The quadrupole moment Θ_xx of triplet HGeCl from energy bounds alone

HGeCl lies in the yz plane, with z pointing from Ge to Cl and H on the +y side. It has Ge–H = 1.57 Å, Ge–Cl = 2.19 Å and ∠HGeCl = 115°. Ĥ is the Coulomb Hamiltonian of 10 electrons (40 more are frozen) in 8 orbitals: 16a′² 17a′² 6a″² 18a′² 19a′¹ 7a″¹ of Hartree–Fock (ROHF) in cc-pVDZ, and the 2 virtual combinations closest to the STO-3G space. Its rounded integrals define a finite-basis problem, not the continuum one. Energies are in mEh, with totals counted from E(ROHF) = −2535.393 Eh. The spin-averaged Fock levels are 16a′ −667 (54% on Ge), 17a′ −509 (55% on Cl), 6a″ −469 (97% on Cl), 18a′ −464 (94% on Cl), 19a′ −220 (80% on Ge), 7a″ −109 (96% on Ge), 20a′ 234 (70% on Ge) and 21a′ 389 (58% on Ge). Percentages are uncertified weights of orbitals on atoms and, below, of vectors in excitations i → a of the ROHF determinant (only the largest are listed).

ψ is the lowest of 768 ³A″ states (in Cs), and A is the quadrupole moment Θ_xx, ½Σq(3x² − r²) over all charges q, about the centre of nuclear charge (in ea₀²). Operators are projected on these states. Enclose ⟨A⟩ in ψ from the concavity of the lowest energy of Ĥ + λA, using a sharp floor under the second level and these trial states, found anew at each λ in fixed orbitals: configuration interaction truncated by excitation rank. Bounds are rounded outwards. Widths are taken from the printed bounds; other table entries, intermediate steps and diagnostics use unrounded values.

As exceptions, the worked example's bounds on ⟨A⟩, its δ, each λ* and ratios quoted in the text come from the printed numbers. The Ritz bound U is rounded up, and Temple's L down.

Shell by shell, ROHF gives −30.991 (nuclei and frozen electrons) + 2×3.494 (16a′) + 2×4.575 (17a′) + 2×1.825 (6a″) + 2×4.469 (18a′) + 3.215 (19a′) − 2.137 (7a″) ≈ −1.19. A's spectrum lies between A₋ = −20.3 and A₊ = 14.2. With ψ as a trial state, the lowest ³A″ level of Ĥ + λ(A + 1.2) obeys E₀(λ) ≤ E₀(0) + λ(⟨A⟩ + 1.2). So ⟨A⟩ is enclosed by a Ritz bound U ≥ E₀(0) and Temple's L = E − σ²/(β − E) ≤ E₀(±λ), where E and σ are a trial state's mean energy and spread. β is the second level (at λ = 0, 80% 18a′ → 19a′) rounded down, and is proved by an untimed Cholesky factorization after lifting the lowest state. λ is in mEh per ea₀².

CISDT (453 functions) has U = −28.16. At λ = 10, L = −34.316 − 20.891²/(133 + 34.316) ≈ −36.93, so ⟨A⟩ ≥ −1.2 + (−36.93 + 28.16)/10 ≈ −2.1. At λ = −10, L = −29.724 − 17.442²/(156 + 29.724) ≈ −31.37, so ⟨A⟩ ≤ −1.2 + (−28.16 + 31.37)/10 ≈ −0.8.
λ | E | σ | β | L | ⟨A⟩
−50 | −107.36 | 11.5 | −70 | −110.91 | ≤ 0.5
−20 | −38.71 | 14.6 | 159 | −39.80 | ≤ −0.6
−10 | −29.72 | 17.4 | 156 | −31.37 | ≤ −0.8
−5 | −28.00 | 18.7 | 153 | −29.93 | ≤ −0.8
−2 | −27.87 | 19.3 | 150 | −29.98 | ≤ −0.2
0 | −28.17 | 19.7 | 148 | −30.38 | –
2 | −28.77 | 20.1 | 146 | −31.08 | ≥ −2.7
5 | −30.26 | 20.5 | 142 | −32.69 | ≥ −2.2
10 | −34.32 | 20.9 | 133 | −36.93 | ≥ −2.1
20 | −48.50 | 20.8 | 112 | −51.19 | ≥ −2.4
50 | −144.05 | 20.1 | −2 | −146.89 | ≥ −3.6

Summed over excited states, the uncertified curvature −E₀″(0) is χ = 2×1.07²/279 (32% 6a″ → 7a″) + 2×1.75²/641 (24% 16a′ → 20a′) + 2×2.06²/643 (22% 17a′ 18a′ → 19a′ 20a′) + 2×1.37²/692 (21% 6a″ 7a″ → 20a′ 21a′) + … ≈ 0.0769. If the uncertainty δ = U − L(0) = 2.22 and χ stayed constant, ±λ would give a width of 2δ/λ + χλ, which is least, 1.2, at λ* = √(4.44/0.0769) ≈ 7.6. Of the actual 1.3, rounding aside, about 64% comes from curvature, 33% from the errors of L and the rest from the error of U. Upper bounds E cannot replace L: doing so at λ = ±0.05 would claim [−1.4267, −1.4228], and miss the true −1.4281.

For each trial space, trying round λ in a range set by λ*, the excitation gap and A's spread, and with the width in units of 0.242, the distance from ROHF's −1.186 to the uncertified true −1.428:
trial | dimension | ms each | δ | λ* | best λ tried | lower | upper | width
ROHF | 1 | <0.1 | 190 | 70 | ±20 | −19 | 12 | 130
CIS | 25 | 0.4 | 170 | 66 | 50, −20 | −9 | 6 | 62
CISD | 161 | 2 | 7.7 | 14 | ±10 | −2.7 | −0.1 | 11
CISDT | 453 | 16 | 2.2 | 7.6 | ±10 | −2.1 | −0.8 | 5.4
CISDTQ | 699 | 66 | 0.051 | 1.2 | ±1 | −1.52 | −1.33 | 0.79
CISDTQ5 | 765 | 67 | 3.1×10⁻⁵ | 0.028 | ±0.02 | −1.4305 | −1.4257 | 0.020

From CISDT to CISDTQ5, δ shrinks 71000-fold and the width 270-fold. The ROHF value, −1.18624, is first excluded by CISDTQ, and CISDTQ5 proves that correlation in this space lowers ⟨A⟩ by 0.2394 to 0.2443 ea₀². ⟨A⟩ is negative, as CISD is the first to prove. Of the uncertified shift, −0.242, changes of occupation (chiefly 16a′ −0.020, 17a′ −0.024, 18a′ −0.007, 20a′ +0.022 and 21a′ +0.024) supply −0.052. The other −0.190 is off-diagonal, A_pq times the density matrix, with its largest terms from 16a′–19a′ (2×1.47×(−0.0271) ≈ −0.080), 16a′–20a′ (2×2.42×(−0.0149) ≈ −0.072) and 19a′–21a′ (2×1.33×0.0159 ≈ 0.042).

Varying Ge–Cl, with new orbitals, CISDTQ5 gives:
Ge–Cl | ROHF value | β − U | δ | λ | lower | upper
1.90 Å | −1.24 | 213 | 0.00013 | ±0.05 | −1.4248 | −1.4162
2.19 Å | −1.19 | 176 | 3.1×10⁻⁵ | ±0.02 | −1.4305 | −1.4257
2.60 Å | −0.94 | 102 | 2.0×10⁻⁵ | ±0.02 | −1.3556 | −1.3515
3.00 Å | −0.58 | 48 | 3.7×10⁻⁵ | ±0.02 | −1.4165 | −1.4096

So ⟨A⟩ is lower at 2.19 Å than at any other value shown, and ⟨A⟩ is higher at 2.60 Å than at any other value shown.